Is there a gap in a four-state chain with the moves 02 ↔ 12 ↔ 30, 03 ↔ 23, 11 ↔ 20 ↔ 22 and 13 ↔ 21 ↔ 33?

Each site of an infinite chain has the states |0⟩, |1⟩, |2⟩, |3⟩, and H = Σhᵢ, where hᵢ acts on 2 consecutive sites as P₁ + P₂ + P₃ + P₄ + P₅, with orthogonal projectors on
P₁: |02⟩ − 2|12⟩ + 2|30⟩
P₂: |03⟩ + 2|23⟩
P₃: |11⟩ + 2|20⟩ + |22⟩
P₄: |13⟩ − |21⟩ + |33⟩
P₅: |01⟩
Bound Δ, the infimum of the positive spectrum over all finite defects and domain walls between zero-energy states.

All bounds are rounded outwards (lower ones down, upper ones up).

Up to period 3, the repeating pattern on which no term acts is 0.

Upper bounds. H maps a finite defect in such patterns only to other shapes and positions of it, and any positive level among these is at least Δ (z is the Bloch phase per step, tried at ±1). A search of hundreds of defects for low levels gave these examples:
- …000 1 000… cannot move. On it H = 1.
- …000 30331 000… reaches more than 1000 shapes. Keeping 3, 10, 40, 200, 1000 of them, always adding the narrowest neighbour (widths up to 5, 5, 5, 5, 6), and minimizing ⟨H²⟩/⟨H⟩, which ignores zero modes, gives Δ ≤ 1.01, 0.462, 0.280, 0.0718, 0.0475, the last at z = −1.

On 3 sites, h₁+h₂ splits the strings on which it acts into connected classes:
001 (and 2 more with this spectrum): 1
the 45 strings connected to 002: eigenvalues 0 (×15), 0.0636, 0.129, 0.137, 0.255, …
003 023 103 123 303 323: [[9,18,0,0,0,0], [18,41,0,−10,10,0], [0,0,9,18,0,0], [0,−10,18,56,−20,0], [0,10,0,−20,29,18], [0,0,0,0,18,36]]/45, characteristic polynomial x²(x − 1)²(15x² − 30x + 7), eigenvalues 0 (×2), (15 − 2√30)/15, 1 (×2), (15 + 2√30)/15
031 231 (and 1 more with this spectrum): [[1,2], [2,4]]/5, eigenvalues 0, 1
311 320 322: [[1,2,1], [2,4,2], [1,2,1]]/6, eigenvalues 0 (×2), 1

Lower bounds. Let εₘ be the least nonzero level of m consecutive terms with open ends. Terms more than 1 apart commute, so their products are ≥ 0, and ‖h‖ ≤ 1. Squaring the block and adding its translates, as Knabe did, then gives Δ ≥ (mεₘ − 1)/(m − 1), which no length below makes positive. A semidefinite program also looks for a γ for which H² − γH splits into positive m-term pieces and positive distant products, so Δ ≥ γ.
m | largest matrix | εₘ ≥ | in the class of | unknowns in the program | γ | seconds
2 | 45 | 0.0636 | 002 | 5 | fails (≈ −0.73) | 0.03
3 | 226 | 0.00148 | 0002 | 481 | fails (≈ −0.27) | 0.6

So Δ ≤ 0.0475, and none of these lower bounds is positive.